Ground-state energy of a 4:1:2 mixture of vortices with Z = 1, 2 and 12 in 2 dimensions

Classical vortices of the species P, Q and R, with charges Z = 1, 2 and 12, fill a plane in the proportions 4:1:2. The pair energy is −Z_i Z_j ln r. A rigid background of charge density −1 neutralizes them, so a formula unit takes the area 30. Bound E₀, the infimum of the energy per formula unit P₄QR₂ over all periodic arrangements, with any cell.

Bounds are rounded outwards (lower ones down, upper ones up). Gaps and other differences come from the printed bounds.

Spread each charge over a disc of radius a. That can only lower the repulsions, and the smeared system's field energy is nonnegative. Undoing the self-energy and the change in the background's attraction leaves (Z²/2)(ln a − 1/4) − πZa²/4 per particle (Onsager, Lieb and Narnhofer). With one radius for all, the best area is ΣZ²/ΣZ = 296/30, so a = 1.772 and E₀ ≥ −26.4 (bounds use the unrounded a). It's better to let each cover just the background that it neutralizes, which gives Z²(½ ln a − 3/8):
species | a | bound per particle | number
P | 0.56419 | −0.6612 | 4
Q | 0.79788 | −1.9516 | 1
R | 1.9544 | −5.7537 | 2
The sum is E₀ ≥ −16.104.

Neutral crystals can coexist as thick slabs, and their energies add. The table gives Ewald energies per particle. It has the pure crystals and the best compounds tried (overall or for this composition), whose free parameters are tuned within a range.
formula | structure type | if unmixed | change | value, at most
P | triangular | – | – | −0.66055
Q | triangular | – | – | −1.94908
R | triangular | – | – | −5.66381
QR | checkerboard | −3.80645 | −0.020 | −3.82604
QR₂ | snub square | −4.42557 | −0.013 | −4.43834
QR₂ | double rows (b/a = 3.73) | −4.42557 | −0.012 | −4.43753
P₆R | triangles in triangles | −1.37530 | −0.0018 | −1.37711
The lowest combination with the right composition is (1/3) R + QR + (2/3) P₆R, with E ≤ −15.966. Here QR is p4mm with a = 3.742, Q at (0, 0), R at (1/2, 1/2). Here P₆R is p6mm with a = 4.559, R at (0, 0), P at (0.416, 0.832). This state is 0.138 above the better smearing bound. Overlaps account (from unrounded values) for 6.0% (P–R), 1.2% (Q–R) and 6.5% (R–R), and field energy for the rest.

More generally, replace each pair energy by a smooth h_ij(r) that is no larger. If the matrix of Fourier transforms ĥ_ij(k) is positive semidefinite, the sum of h over all pairs and self-pairs is a sum of squares over k, so keeping k = 0 alone gives E₀ ≥ [Σ n_i n_j ∫(h_ij − v_ij)/30 − Σ n_i h_ii(0)]/2, where n = 4, 1, 2 and v_ij is the true pair energy. A semidefinite program takes h_ij as a Gaussian-smoothed pair energy plus a polynomial in r² times a Gaussian, and interval arithmetic verifies it. Its dual is the relaxed optimum, a set of neighbour shells (uncertified, and counted only above 0.02 neighbours) that no crystal need have. The uniform discs aren't among these functions, which is why a low degree can do worse. The table has the nearest shell of the pairs with R. Gaps are relative to ΣZ² = 296, the coupling of a formula unit.
method | R around P | R around Q | R around R | lower bound | gap | seconds (per Gaussian width)
one radius | – | – | – | −26.4 | 3.5% | –
own radii | – | – | – | −16.104 | 0.047% | –
degree 3 | – | 1.31 at 3.27 | – | −16.822 | 0.29% | 0.3
degree 7 | 2.91 at 2.47 | 3.46 at 2.67 | 3.89 at 3.85 | −16.134 | 0.057% | 1.0
degree 15 | 2.58 at 2.43 | 2.07 at 2.67 | 3.98 at 3.81 | −16.070 | 0.035% | 2.2
degree 25 | 2.58 at 2.43 | 1.96 at 2.67 | 3.99 at 3.81 | −16.069 | 0.035% | 3.8
So −16.069 ≤ E₀ ≤ −15.966. For comparison, R has 6 R around R at 3.72; QR has 4 Q around Q at 3.74, 4 R around Q at 2.65 and 4 R around R at 3.74; P₆R has 2 P around P at 1.13, 2 R around P at 2.37 and 6 R around R at 4.56.

Do the species mix? For one species with Z = 1 at density 1, the same method proves an energy ε of at least −0.6605588 per particle. By scaling, a fully separated state, whatever its crystals, has E ≥ Σ n Z²(ε + ¼ ln Z) ≥ −15.919, and the pure crystals above give E ≤ −15.918. The combination above is lower, so mixing saves between 0.047 and 0.151 per formula unit.